Lower bounds from spin-reflection positivity for a complete bipartite graph of 3 and 4 sites in the attractive Hubbard model

The seven sites have one orbital each, and the 12 bonds are 3–4, 1–4, 1–5, 1–6, 1–7, 2–4, 2–5, 2–6, 2–7, 3–5, 3–6 and 3–7. The Hamiltonian is H = −t Σ hᵢⱼ + U Σ nᵢ↑nᵢ↓, where hᵢⱼ = Σσ (c†ᵢσ cⱼσ + h.c.) hops along a bond. Here t = 1 and U = −1, so energies are in units of t.

E(N) is the lowest energy of this finite lattice model with N electrons. We certify E(6) and its even neighbours.

Bounds are rounded outwards (lower ones down, upper ones up), unless marked ≈. Differences and percentages come from the printed numbers.

Every multiplet of 6 electrons has a state with three of each spin. Its amplitudes form a 35×35 matrix W, indexed by the up and down occupations a and b. H acts as L(W) = TW + WT + D∘W, where T is the one-body operator for three spinless fermions, ∘ multiplies entries and D(a, b) = −a·b. So D is minus a Gram matrix.

Replacing a Hermitian W by |W| can't raise that term and changes no other, so some lowest state has W₀ ⪰ 0 (Lieb). If W ≻ 0 and L(W) ⪰ eW, then E(6) tr(W₀W) = tr(W₀L(W)) ≥ e tr(W₀W). This matrix form of Barta's bound needs only 35×35 factorizations for 1,225 amplitudes. The one-electron levels are ±3.464 and 0 (five times). W = 1 has L(W) = 2T − 3, so the lowest three give e ≈ 2×(−3.464) − 3 = −9.928. The best determinant found gives −9.11172 and a converged Lanczos vector −9.13600. Errors below are measured from the latter, as shares of the correlation energy between the two, 0.02428.

The matrix exp(−βT) is a number-projected BCS state, and multiplying its entries by exp(−gD), a Gutzwiller factor, keeps it positive. With tr W² = 1 and δ = 10⁻⁷ added to the diagonal, the largest e and the Rayleigh quotient bracket E(6) (a dash is below −100):

β | g = 0 | g = 0.05 | g = 0.1 | g = 0.2 | g = 0.3
0.3 | [−9.36, −8.29] | [−9.38, −8.17] | [−9.39, −8.0] | [−9.44, −7.7] | [−9.48, −7.4]
0.5 | [−9.53, −9.00] | [−9.30, −8.94] | [−9.27, −8.87] | [−9.32, −8.70] | [−9.41, −8.48]
0.7 | [−23, −9.118] | [−9.89, −9.107] | [−9.226, −9.081] | [−9.29, −8.98] | [−9.42, −8.83]
1.5 | [–, −9.081] | [−18.8, −9.113] | [−11.3, −9.1289] | [−9.28, −9.112] | [−9.50, −9.03]
3 | [–, −9.074] | [−23, −9.108] | [−12.6, −9.1270] | [−9.28, −9.116] | [−9.50, −9.043]
10 | [–, −9.074] | [−23, −9.108] | [−12.6, −9.1270] | [−9.28, −9.116] | [−9.50, −9.043]

The best lower bound here, at β = 0.7 and g = 0.1, errs by 371%, and the best upper bound, at β = 1.5 and g = 0.1, by 29%. The latter state's own lower bound is worse than that of W = 1. Lanczos vectors grown from W = 1 needn't be positive, so δ is tuned for their lower bounds.

steps | least eigenvalue of W | δ | E(6) ≥ | error | E(6) ≤ | error
4 | 0.004 | 0.003 | −9.165 | 119% | −9.1316 | 18%
8 | 0.003 | 0.001 | −9.1415 | 23% | −9.1350 | 4.1%

After 12 Lanczos steps, W's eigenvalues begin 0.706, 0.235, 0.235, 0.235 and 0.235. With δ = 10⁻⁷ it proves −9.13601 ≤ E(6) ≤ −9.13600, in <0.01 s. Other sectors go the same way.

N | size of W | free electrons | E(N) ≥ | E(N) ≤ | E(N) − E(N − 2)
2 | 7 | −6.928 | −7.0922 | −7.0921 | –
4 | 21 | −6.928 | −8.1198 | −8.1197 | [−1.0277, −1.0275]
6 | 35 | −6.928 | −9.1361 | −9.1360 | [−1.0164, −1.0162]
8 | 35 | −6.928 | −10.1361 | −10.1360 | [−1.0001, −0.9999]
10 | 21 | −6.928 | −11.1198 | −11.1197 | [−0.9838, −0.9836]

So at N = 6 the next pair costs 0.0161 to 0.0165 more than the last, against 0.000 for free electrons.